Sharing the kinetic energy among the terms of the potential −10/r + r⁴ in four dimensions

In the continuum in four dimensions, H = −∇² + V(r) (ħ = 1, mass ½), with V(r) = −10/r + r⁴. Bound the lowest level E for ℓ = 0, ℓ = 2 and ℓ = 4 by splitting H into two one-term problems. Errors, in brackets, are relative to the kinetic energy.

Bounds are rounded outwards (lower ones down, upper ones up), and the scaled levels ε are rounded down. Errors come from the printed numbers.

Give each term a share x of T = −∇². The lowest level of a sum is at least the sum of the lowest levels, which by scaling are 100ε/x for −10/r and x^(2/3) ε for r⁴. Each ε is the level for coefficients of unit size. It depends on λ, where the centrifugal term is (λ² − ¼)/r². For −1/r, ε = −1/(1 + 2λ)². Validated node counts bound ε from below in the other cases. The best shares make ⟨T⟩ equal in the pieces' own ground states. Next, λ²/r² can have its own shares y, so that a piece's kinetic part is proportional to x(−d²/dr² − 1/(4r²)) + yλ²/r², and its own λ is λ√(y/x). The best y make the pieces agree on ⟨1/r²⟩ too. Moments are uncertified, as is a piece's slack, which is its energy in the true state minus its lowest level. Errors are measured from the middle of the true level's interval.

For ℓ = 0, λ = 1, and the true level has −10.7778 < E < −10.7777, ⟨T⟩ ≈ 12.2 and ⟨1/r²⟩ ≈ 7.97. With ε = −1/9 and 5.39422, equal shares give −22.22 + 3.40, or E ≥ −18.9 (67%), and ⟨T⟩ ≈ 44.4 and 4.53. Shares 0.9715 and 0.0285 give −11.437 + 0.503, or E ≥ −10.94 (1.3%), with ⟨T⟩ ≈ 11.8 and 11.8, and ⟨1/r²⟩ ≈ 7.85 and 5.43. With both kinds of share:
term | x | y | own λ | ε | level | ⟨1/r²⟩ | share of slack
−10/r | 0.921 | 0.9843 | 1.0338 | −0.106269 | −11.5384 | 7.90 | 22%
r⁴ | 0.079 | 0.0157 | 0.44580 | 3.63477 | 0.6692 | 7.91 | 78%
This sums to E ≥ −10.870 (0.76%), so y removes 43% of the error. The radial function exp(−½r/b) has ⟨H⟩ ≈ 0.25/b² − 3.33333/b + 840b⁴. At b = 0.142 that is 12.3983 − 23.4742 + 0.3415, so E ≤ −10.734 (0.36%). The radial function exp(−½(r/b)^1.1) has ⟨H⟩ ≈ 0.374577/b² − 4.075/b + 311.442b⁴. At b = 0.175 that is 12.2311 − 23.2857 + 0.2921, so E ≤ −10.762 (0.13%).

For ℓ = 2, λ = 3, and the true level has 4.4046 < E < 4.4047, ⟨T⟩ ≈ 10.4 and ⟨1/r²⟩ ≈ 0.889. With ε = −1/49 and 12.8431, equal shares give −4.082 + 8.091, or E ≥ 4.00 (3.9%), and ⟨T⟩ ≈ 8.16 and 10.8. Shares 0.443 and 0.557 give −4.607 + 8.694, or E ≥ 4.08 (3.1%), with ⟨T⟩ ≈ 10.4 and 10.4, and ⟨1/r²⟩ ≈ 0.990 and 0.827. With both kinds of share:
term | x | y | own λ | ε | level | ⟨1/r²⟩
−10/r | 0.16 | 0.515 | 5.3823 | −0.00722523 | −4.5158 | 0.891
r⁴ | 0.84 | 0.485 | 2.2796 | 9.98737 | 8.8914 | 0.893
This sums to E ≥ 4.375 (0.29%), so y removes 91% of the error. The radial function r² exp(−½(r/b)^1.9) has ⟨H⟩ ≈ 3.50303/b² − 5.20642/b + 26.3842b⁴. At b = 0.579 that is 10.4493 − 8.9921 + 2.9652, so E ≤ 4.423 (0.18%).

For ℓ = 4, λ = 5, and the true level has 14.75248 < E < 14.75249, ⟨T⟩ ≈ 15.7 and ⟨1/r²⟩ ≈ 0.517. With ε = −1/121 and 21.59, equal shares give −1.65 + 13.60, or E ≥ 11.9 (18%), and ⟨T⟩ ≈ 3.31 and 18.1. Shares 0.229 and 0.771 give −3.609 + 18.153, or E ≥ 14.54 (1.4%), with ⟨T⟩ ≈ 15.8 and 15.7, and ⟨1/r²⟩ ≈ 0.573 and 0.506. With both kinds of share:
term | x | y | own λ | ε | level | ⟨1/r²⟩
−10/r | 0.057 | 0.26 | 10.679 | −0.00200058 | −3.50979 | 0.516
r⁴ | 0.943 | 0.74 | 4.4292 | 18.9825 | 18.25413 | 0.517
This sums to E ≥ 14.7443 (0.052%), so y removes 96% of the error. The radial function r⁴ exp(−½(r/b)^2.2) has ⟨H⟩ ≈ 7.768373/b² − 4.93252/b + 24.80026b⁴. At b = 0.704 that is 15.67418 − 7.00642 + 6.09182, so E ≤ 14.7596 (0.045%).